Bose–Hubbard model on the kagome bilayer at filling 1/4

Each site of the infinite kagome bilayer (one layer directly above the other) holds any number of bosons, n = b†b. A site has 4 in-plane bonds and 1 interlayer bond.
H = −Σ_in-plane K_ij − ¼ Σ_interlayer K_ij + Σ u_i, with K_ij = b_i†b_j + h.c. and u = 2n(n − 1).
Bound e, the lowest energy per site at mean density ⟨n⟩ = 1/4.

Bounds and percentage ranges are rounded outwards (lower ends down, upper ends up). Gaps and other percentages come from the printed numbers.

Anderson's bound writes H as a sum of overlapping cluster Hamiltonians h, each at least its lowest level. A chemical potential handles the density: replacing u by v = u + 4.25n shifts e by 1.0625. Each h conserves N = Σ n, so small N can be diagonalized (levels at or near the minimum are rounded down, to certified floors). For the tail of large N, h is bounded by a sum of one-site floors, since ±K_ij ≤ n_i + n_j.
An in-plane bond has h = −K₁₂ + (4/17)(v₁ + v₂). On |1, 1⟩, |2, 0⟩ (symmetrized) it is [2, −2; −2, 50/17]. For N = 0…2 the lowest levels are 0, −0.0001, 0.416. For whole n the floor is (8/17)n² − (8/17)n ≥ 0 on each end, so h ≥ 0 for all N.
An interlayer bond has 1/4 times the h of an in-plane bond.
So e ≥ −1.0625 + 2 × (−0.0001) + 1/2 × (−0.0001) ≥ −1.063.

For the star of bonds around a site, let h be 0.52u + 1.93n at the centre, plus the mean of 0.44u + 1.73n − 2K over its 4 in-plane neighbours, plus 0.04u + 0.09n − 0.125K for its interlayer neighbour. For N = 0…5 the lowest levels are 0, −0.0863, −0.087, −0.03, 0.089, 0.27, and none is below 0.512 from there to N = 8. For whole n the floor is 1.04n² − 1.235n ≥ 0.3n − 0.495 on the centre, 0.22n² − 0.2875n ≥ 0.3n − 0.3675 on each of 4 tips and 0.08n² − 0.115n ≥ 0.3n − 0.525 on one tip, so h ≥ 0.3N − 2.49, which is at least 0.21 from N = 9 on. The stars add up to H with u replaced by u + 3.75n, so e ≥ −0.9375 − 0.087 ≥ −1.025.

Trial states bound e from above. The best Gutzwiller product of one-site states that was found has probabilities P(0), P(1), … ≈ 0.765, 0.220, 0.014, 0.001, <0.001, … with |⟨b⟩| = 0.49. From its unrounded amplitudes, on-site energy 0.062 and hopping −1.037 give e ≤ −0.975. Products of clusters of 2 sites, holding 1/4 of the in-plane bonds, give −0.976. Those of 3 sites, holding 1/2 of the in-plane bonds, give −0.978.

In the table, a cluster's bonds first have equal weights within a class, each with its share of its ends. Then each u, n and bond gets its own weight. The chemical potential is optimized for every entry. Sectors up to the listed N (lower for a row's smaller clusters) are certified one by one, on symmetric states, which hold the lowest level by Perron–Frobenius. A double star is a bond and every bond that touches it. A star's rim is the bonds among its tips. 'With all neighbours' adds every adjacent site, and all bonds among them. An asterisk means that the tail's floor is reached, so a higher N could do better. Gaps from the reweighted bounds to −0.978 are relative to T = 1.04, the size of the hopping energy in the cluster product.
clusters | sites | N ≤ | states in the largest sector | e ≥ (equal) | e ≥ (reweighted) | gap | seconds
bonds | 2, 2 | 24 | 13 | −1.063 | −1.063 | 8.2% | 0.1
triangles + interlayer bonds | 3, 2 | 4 | 4 | −1.063 | −1.063 | 8.2% | 0.04
4-rings | 4 | 5 | 14 | −1.063 | −1.063 | 8.2% | 0.02
stars | 6 | 8 | 162 | −1.025 | −1.025 | 4.5% | 0.2
stars with their rims | 6 | 8 | 259 | −1.026 | −1.024 | 4.4% | 0.3
double stars | 9, 10 | 15 | 59104 | −1.017 | −1.013 | 3.4% | 22
bonds with all neighbours | 9, 10 | 15 | 89484 | −1.017 | −1.013 | 3.4% | 52
triangles with all neighbours | 12 | 14 | 193823 | −1.013 | −1.007* | 2.8% | 120

For the triangles with all neighbours, leaving the weights of n, of u or of the bonds unoptimized gives −1.012, −1.011 or −1.012. With all weights free, also making equivalent sites agree on every P(n) up to n = 4 adds nothing visible. Thus −1.007 ≤ e ≤ −0.978, and the Gutzwiller bound is too high by 0.28% to 3.1% of T.

With the hopping scaled by s, using reweighted stars with their rims:
s | e ≥ | Gutzwiller e ≤ | its largest |⟨b⟩|
1/4 | −0.247 | −0.220 | 0.47
1/2 | −0.503 | −0.464 | 0.49
3/4 | −0.763 | −0.717 | 0.49
5/4 | −1.288 | −1.235 | 0.50
3/2 | −1.551 | −1.496 | 0.50
2 | −2.080 | −2.022 | 0.50
As e is concave in s, the true hopping energy at s = 1 is at least (−2.08 + 0.978)/1 = −1.102 and at most (−0.978 + 0.247)/0.75 < −0.974.